Moment bounds for a dimer of e_g ions with four electrons

The cluster has four orbitals and four electrons, with model parameters in eV:
- ions A and B: orbitals z² and x²−y² at ε = 0; U = 2.5, J = 0.5
Each atom has Σ εᵢnᵢ + U Σ nᵢ↑nᵢ↓, plus Kanamori's (U − 5J/2)nᵢnⱼ − 2J Sᵢ·Sⱼ + J(c†ᵢ↑c†ᵢ↓cⱼ↓cⱼ↑ + h.c.) for each pair of its orbitals. The hopping −t Σσ (c†ᵢσ cⱼσ + h.c.) has t = 0.4 for A(z²)–B(z²).

E(S) is this finite model's lowest energy with total spin S, measured from 2 eV, the rounded minimum without hopping. Do high-degree operators on single atoms or bilinears between atoms give the better lower bound?

Bounds are rounded outwards (lower ones down, upper ones up, after a tiny safety margin that can shift even round values). Gaps and percentages come from the printed numbers, and those marked ≤ are rounded up.

Writing n(s) for n electrons with spin s, the interacting atoms have these lowest energies at and near their fillings:
- A and B: 1(1/2) at 0; 2(0) at 2; 2(1) at 1; 3(1/2) at 5

Without hopping, a lowest state has 2(1) on A and 2(1) on B, at 1 + 1. With it, numerical eigenvectors give E(0) ≤ −0.15576, E(1) ≤ −0.11324 and E(2) ≤ 0.0001. For certified lower bounds we minimize ⟨H⟩ over symmetric moments that make ⟨X†Y⟩ positive semidefinite for X and Y in one list for the whole cluster, in a state annihilated by Σnᵢ − 4, by the total Sᶻ − S and S⁺, and by operators that lead to an impossible sector. The list always has 1, c, c† and the bilinears within each atom.

One route adds the bilinears between atoms, which gives the D, Q and G conditions. The other makes each interacting atom's density matrix positive, and adds the spin-½ parts of its cubic operators c†cc and quintic ones c†c†ccc, with adjoints, in which just one orbital, a hopping one, appears an odd number of times. For example, with A's orbitals numbered in order, the commutator of c₁↑ with that atom's energy is 2.5n₁↓c₁↑ + n₂↑c₁↑ + 1.5n₂↓c₁↑ − 0.5S⁻₂c₁↓ + 0.5c†₁↓c₂↓c₂↑. Spin dressing adds Sᶻc↑ + S⁻c↓, with an ion's spin and another atom's hopping electron.

constraints | moments for each S | seconds | E(0) ≥ | E(1) ≥ | gap/|E(0)|
atomic density matrices | 20, 35 | 0.07 | −0.801 | −0.541 | 414%
those + cubic | 34, 63 | 0.09 | −0.1589 | −0.1153 | 2.0%
those + cubic + quintic | 64, 123 | 0.1 | −0.15577 | −0.1153 | ≤0.01%
DQG | 21, 40 | 0.08 | −0.1738 | −0.11325 | 12%
DQG + atomic density matrices | 24, 45 | 0.1 | −0.1738 | −0.11325 | 12%
both routes | 64, 125 | 0.1 | −0.15577 | −0.11325 | ≤0.01%
both + spin dressing | 71, 143 | 0.1 | −0.15577 | −0.11325 | ≤0.01%

For the singlet, which hopping takes down to −0.156 eV, the atomic route ends within 0.01 meV, while DQG leaves 18.04 meV. The trial states put the triplet 42.52 meV above the singlet, and the table proves at least 42.51 meV. These are some uncertified optimal moments for S = 0, each rounded on its own, where a hop is Σσ (c†c + h.c.).

mean of | first row | with cubic | DQG | last row | trial state, symmetrized
electrons in A(z²) | 1.000 | 1.000 | 1.000 | 1.000 | 1.000
electrons in A(x²−y²) | 1.000 | 1.000 | 1.000 | 1.000 | 1.000
spin squared on A | 2.000 | 1.932 | 1.923 | 1.937 | 1.937
hop A(z²)–B(z²) | 2.000 | 0.768 | 0.827 | 0.758 | 0.758
spin product of A and B | −2.000 | −1.932 | −1.923 | −1.937 | −1.937

Scaling every hopping changes the comparison as follows.

S | factor | E(S) ≤ | with cubic | gap | DQG | gap
0 | 0.25 | −0.00998 | −0.01025 | 2.7% | −0.0114 | 14%
0 | 0.5 | −0.03973 | −0.04072 | 2.5% | −0.0452 | 14%
0 | 2 | −0.5768 | −0.5822 | 0.94% | −0.6159 | 6.8%
0 | 4 | −1.8401 | −1.8432 | 0.17% | −1.8724 | 1.8%
1 | 0.25 | −0.006696 | −0.006765 | 1.0% | −0.006697 | ≤0.02%
1 | 0.5 | −0.027125 | −0.02755 | 1.6% | −0.027126 | ≤0.01%
1 | 2 | −0.48730 | −0.4917 | 0.90% | −0.48731 | ≤0.01%
1 | 4 | −1.76125 | −1.7632 | 0.11% | −1.76126 | ≤0.01%